An organic radical with 7 nuclei, in a field

An electron spin 1/2 has H = 700 Sᶻ + Σ A S·I (model values, MHz) with 2 × ¹⁴N (I = 1, A = 50), 4 × ¹⁹F (I = 1/2, A = 30) and 1 × ¹⁹F (I = 1/2, A = 6). Bound the lowest energy E at M = Sᶻ + Σ Iᶻ = −2, 0 and 3.

Bounds are rounded outwards (lower ones down, upper ones up), and the pieces' minima and the coefficients in Hψ/ψ are rounded down. Gains and percentages come from the printed bounds.

A star of bonds has no sign problem, so by Perron–Frobenius each group's total spin K is maximal in the lowest state, K = (2, 2, 1/2). Give each a piece A S·K + βSᶻ − μm, with m = Sᶻ + Kᶻ. These sum to H − μM if Σβ = 700 + 2μ, and then E ≥ μM + the sum of their minima. Their lower Breit–Rabi levels are −A/4 − μm − ½√(A²(K+½)² + 2Aβm + β²), or AK/2 ± β/2 − μm in the stretched states m = ±(K+½). With μ = 0, β = (420, 251, 29) gives E ≥ −265.000 − 158.510 − 16.308 = −439.818 at every M.

Barta's bound is E ≥ min Hψ/ψ for any ψ > 0, with the off-diagonal elements made negative. View a group as 2K qubits with n up, and take ψ = Π zⁿ. To the diagonal energy, flip-flops add −Σ|A|z(2K − n)/2 with the electron up, and −Σ|A|n/(2z) with it down.

M = −2. The basis state Sᶻ = −1/2, Kᶻ = (1, −2, −1/2) gives E ≤ −(700 + 50×1 − 30×2 − 6×1/2)/2 = −343.5. With μ = −24.4 the minima are:
  A = 50, β = 541, at m = −1/2: −12.5 − 12.2 − ½√(125² − 27050 + 541²) ≥ −289.868
  A = 30, β = 131, at m = −3/2: −7.5 − 36.6 − ½√(75² − 11790 + 131²) ≥ −96.531
  A = 6, β = −20.8, at m = −1 (stretched): 1.5 + 10.4 − 24.4 ≥ −12.500
So E ≥ −289.868 − 96.531 − 12.500 + 48.8 = −350.099. With z = (5.95, 1.06, 1), Hψ/ψ is at least:
  electron up, Σn = 2: −393.1 + 173.75n₁ + 30.9n₂ + 6n₃, least at (0, 1, 1): −356.2
  electron down, Σn = 3: −268.5 − 29.202n₁ − 29.151n₂ − 6n₃, least at (3, 0, 0): −356.106
So E ≥ −356.2 by Barta. Diagonalizing 12 states certifies [−349.9681, −349.9680], with ⟨Kᶻ⟩ ≈ (0.90, −1.91, −0.50).

M = 0. The basis state Sᶻ = −1/2, Kᶻ = (2, −1, −1/2) gives E ≤ −(700 + 50×2 − 30×1 − 6×1/2)/2 = −383.5. With μ = −16.15 the minima are:
  A = 50, β = 369, at m = 3/2: −12.5 + 24.225 − ½√(125² + 55350 + 369²) ≥ −215.836
  A = 30, β = 311, at m = −1/2: −7.5 − 8.075 − ½√(75² − 9330 + 311²) ≥ −168.068
  A = 6, β = −12.3, at m = −1 (stretched): 1.5 + 6.15 − 16.15 ≥ −8.500
So E ≥ −215.836 − 168.068 − 8.500 = −392.404. With z = (6.2, 6.2, 1), Hψ/ψ is at least:
  electron up, Σn = 4: −726.5 + 180n₁ + 108n₂ + 6n₃, least at (0, 3, 1): −396.5
  electron down, Σn = 5: −268.5 − 29.033n₁ − 17.42n₂ − 6n₃, least at (4, 1, 0): −402.052
So E ≥ −402.052 by Barta. Diagonalizing 18 states certifies [−388.804, −388.803], with ⟨Kᶻ⟩ ≈ (1.90, −0.91, −0.50).

M = 3. The basis state Sᶻ = −1/2, Kᶻ = (2, 2, −1/2) gives E ≤ −(700 + 50×2 + 30×2 − 6×1/2)/2 = −428.5. With μ = −6 the minima are:
  A = 50, β = 431, at m = 3/2: −12.5 + 9 − ½√(125² + 64650 + 431²) ≥ −261.394
  A = 30, β = 257, at m = 3/2: −7.5 + 9 − ½√(75² + 23130 + 257²) ≥ −152.452
  A = 6, β = 0, at m = −1 (stretched): 1.5 + 0 − 6 ≥ −4.500
So E ≥ −261.394 − 152.452 − 4.500 − 18 = −436.346. With z = (16.37, 27.94, 1), Hψ/ψ is at least:
  electron up, Σn = 7: −3047.9 + 434.25n₁ + 434.1n₂ + 6n₃, least at (2, 4, 1): −437
  electron down, Σn = 8: −268.5 − 26.528n₁ − 15.537n₂ − 6n₃, least at (4, 4, 0): −436.76
So E ≥ −437 by Barta. Diagonalizing 8 states certifies [−432.5570, −432.5569], with ⟨Kᶻ⟩ ≈ (2.00, 2.00, −0.50).

Each bound's distance from the upper end of E's enclosure, relative to that end's gain below the basis state. The last two bounds optimize a log ψ that is quadratic in the n's:
M | gain | pieces | Barta | quadratic, lower | quadratic, upper
−2 | 6.468 | 2.0% | 96.4% | −349.9694 (0.022%) | −349.9679 (<0.01%)
0 | 5.303 | 68% | 250% | −390.10 (24%) | −388.782 (0.40%)
3 | 4.0569 | 93% | 110% | −432.5570 (<0.01%) | −432.5569 (<0.01%)